Spectral gap of a quantum graph with eight vertices and 14 wires

The wires are AB, DE of length 1; CE, DF, DH, EF, FG of length 2; AC, AH, BC, FH of length 3; BD, EG, GH of length 4. The Hamiltonian is −d²/dx², with ψ continuous and outgoing slopes that add up to zero at each vertex, so λ₁ = 0. Bound the gap λ₂. How far does it fall when a wire is cut at its midpoint?

Bounds are rounded outwards (lower ones down, upper ones up). Percentages and ratios come from the printed bounds.

No single cut disconnects the graph, so rearrangement compares it with a ring of the same length 36: λ₂ ≥ π²/324 ≥ 0.0304.

From above, take ψ linear on each wire, with A = 11, B = 12, C = 10, D = −2, E = −2, F = −7, G = −11, H = −4.

wire | ℓ | ∫ψ′² | ∫ψ | ∫ψ²
AB | 1 | 1 | 23/2 | 397/3
AC | 3 | 1/3 | 63/2 | 331
AH | 3 | 75 | 21/2 | 93
BC | 3 | 4/3 | 33 | 364
BD | 4 | 49 | 20 | 496/3
CE | 2 | 72 | 8 | 56
DE | 1 | 0 | −2 | 4
DF | 2 | 25/2 | −9 | 134/3
DH | 2 | 2 | −6 | 56/3
EF | 2 | 25/2 | −9 | 134/3
EG | 4 | 81/4 | −26 | 196
FG | 2 | 8 | −18 | 494/3
FH | 3 | 3 | −33/2 | 93
GH | 4 | 49/4 | −30 | 724/3
all | 36 | 1615/6 | −2 | 5846/3

With its mean removed, λ₂ ≤ (1615/6)/(5846/3 − (−2)²/36) = 255/1846 ≤ 0.1382.

On all such functions, ∫ψ′² − 0.135∫ψ² has the diagonal (1.352, 1.223, 0.8067, 1.845, 1.845, 1.428, 0.55, 0.8767) and the off-diagonals −1.0225 for ℓ = 1, −0.545 for ℓ = 2, −0.4008 for ℓ = 3 and −0.34 for ℓ = 4. Of its pivots 1.35, 0.450, −0.414, 2.27, 2.52, 1.14, 0.158, 0.345, one is negative, so these functions' gap exceeds 0.135. The rest of a general ψ vanishes at the vertices, adds its energy without a cross term, and costs at least π²/16. By Cauchy–Schwarz, 1/λ₂ ≤ 1/0.135 + 16/π², so λ₂ ≥ 0.1107. Dividing the wires into equal elements, the same two arguments give:

length | nodes | lower | upper | width/upper | time
1 | 30 | 0.1243 | 0.1260 | 1.3% | 3 ms
1/2 | 66 | 0.12460 | 0.12500 | 0.32% | 5 ms
1/4 | 138 | 0.124653 | 0.124753 | 0.080% | 20 ms
1/8 | 282 | 0.124666 | 0.124692 | 0.021% | 70 ms

On a wire of length ℓ, a solution of energy k² is fixed by its end values, which allows an exact count. The number of levels below k² is Σ⌊kℓ/π⌋ plus the number of negative Gaussian pivots of the vertex matrix with diagonal Σ cot kℓ and off-diagonals −1/sin kℓ.

Here every kℓ is below π, so only the pivots count.

k | pivots, A to H | count
0.35308 | 3.84, 1.25, −1.27, 6.47, 6.95, 3.27, 0.355, 0.0028 | 1
0.35309 | 3.84, 1.25, −1.27, 6.47, 6.95, 3.27, 0.355, −0.00074 | 2

The count alone gives 0.1246654 ≤ λ₂ ≤ 0.1246726, and its lower bound is 4.1 times the first one. The elements' best lower bound is sharper, so in all 0.124666 ≤ λ₂ ≤ 0.1246726.

A cut only removes a constraint, so it cannot raise λ₂. The same count is repeated for each wire.

cut | trial ψ at its vertices | new λ₂ ≥ | new λ₂ ≤ | change of midpoint
AH | 11, −4 | 0.071319 | 0.071320 | −43%
BD | 12, −2 | 0.084874 | 0.084875 | −32%
CE | 10, −2 | 0.062220 | 0.062221 | −50%
EG | −2, −11 | 0.10388 | 0.10389 | −17%
GH | −11, −4 | 0.10553 | 0.10554 | −15%
DF | −2, −7 | 0.11446 | 0.11447 | −8.2%
EF | −2, −7 | 0.11500 | 0.11501 | −7.8%
FG | −7, −11 | 0.10841 | 0.10842 | −13%
FH | −7, −4 | 0.12088 | 0.12089 | −3.0%
BC | 12, 10 | 0.12259 | 0.12260 | −1.7%
DH | −2, −4 | 0.12198 | 0.12199 | −2.2%
AB | 11, 12 | 0.11931 | 0.11932 | −4.3%
AC | 11, 10 | 0.12418 | 0.12419 | −0.39%
DE | −2, −2 | 0.12451 | 0.12452 | −0.12%

Among these, the largest fall is 50%, for CE.